Delsarte–Yudin bounds for 28 particles on the sphere S⁴ with the soft-core repulsion 1/(1 + (r/1.2)⁶)

N = 28 classical particles lie on the unit sphere in ℝ⁵, and r is the chord between two. The energy E sums 1/(1 + (r/1.2)⁶) over all 378 pairs, and E₀ is its minimum. Particles may coincide.

Bounds are rounded outwards (lower ones down, upper ones up). Gaps and the slack on the trial come from the printed bounds.

Write 1/(1 + (r/1.2)⁶) as f(t), with t = x·y = 1 − r²/2. The zonal polynomials of S⁴ are P₁ = t, P₂ = (5t² − 1)/4, P₃ = (7t³ − 3t)/4, P₄ = (21t⁴ − 14t² + 1)/8, P₅ = (33t⁵ − 30t³ + 5t)/8, … By the addition theorem, each structure factor S_k = 1 + (1/14) Σ_pairs P_k(t) is a sum of squares. For h = Σ c_k P_k,
E = 392 c₀ − 14 h(1) + Σ_pairs (f − h) + 14 Σ_(k≥1) c_k S_k,
so E₀ ≥ 392 c₀ − 14 h(1) if h ≤ f and c₁, c₂, … ≥ 0. Numerically f = 0.373 + 0.609 P₁ + 0.306 P₂ − 0.0885 P₃ − 0.197 P₄ − 0.0865 P₅ + 0.0266 P₆ + … The negative P₃ term rules out h = f.

Linear programs find h, and interval arithmetic proves h ≤ f. The dual optimum (uncertified) gives a particle w partners at each contact point t, and its first negative S_k shows the least degree worth trying next.
degree | t (w) with w ≥ 0.01 | f(t) | lower bound | next S_k ≤ −0.002 (k ≤ 20) | seconds
1 | −0.037 (27) | 0.251 | 94.7 | S₂ = −5.7 | 0.06
2 | −1 (0.37), −0.178 (23.1), 1 (3.5) | 0.045, 0.186, 1 | 109.328 | – | 0.02

The best of 300 descents puts the particles on 6 sites, to within r = 0.02: 4 sites holding 5 and 2 sites holding 4. Pairs of sites lie at t = −0.224 (×6), −0.187 (×8), −0.149 (×1). Its S_k start 0.0090, 0.095, 7.9, 6.1, 2.5, 4.6. Its verified energy gives 109.328 ≤ E₀ ≤ 109.733. Random positions average 141.09, so the correlation energy (the amount that the upper bound saves) is 31.36. Relative to the correlation energy, the gap is 48% at degree 1 and 1.3% at 2.

A short certificate is exactly
h = 0.31457 + 0.4777 P₁ + 0.2077 P₂,
with h ≤ f proved on 14 subintervals. It has h(1) = 0.99997 against f(1) = 1, so E₀ ≥ 109.311. Its slack on the trial is 0.422. From unrounded values, the S_k supply 80.2% of that, including S₁ (14.3%) and S₂ (65.9%). The table shares out the rest, assigning the trial's pairs to the nearest local minimum of f − h.
t | P₁, P₂ | f | h | pairs | share of slack
−1 | −1, 1 | 0.04458 | 0.04457 | 0 | 0%
−0.178 | −0.178, −0.21 | 0.18589 | 0.18584 | 326 | 19.4%
1 | 1, 1 | 1.00000 | 0.99997 | 52 | 0.4%

The same h gives E₀ ≥ 0.157285N² − 0.499985N for every N.
N | lower | trial's sites × occupancy | upper
26 | 93.325 | 2×5 + 4×4 | 93.753
27 | 101.161 | 3×5 + 3×4 | 101.633
28 | 109.311 | 4×5 + 2×4 | 109.733
29 | 117.777 | 5×5 + 1×4 | 118.058
30 | 126.5569 | 6×5 | 126.6119

Must particles come close? If all pairs have r ≥ r₀, h ≤ f is only needed there, and degree 20 gives E ≥ 109.389 for r₀ = 0.05, E ≥ 109.572 for r₀ = 0.1 and E ≥ 110.304 for r₀ = 0.2. The last exceeds the upper bound, so every ground state has a pair with r < 0.2.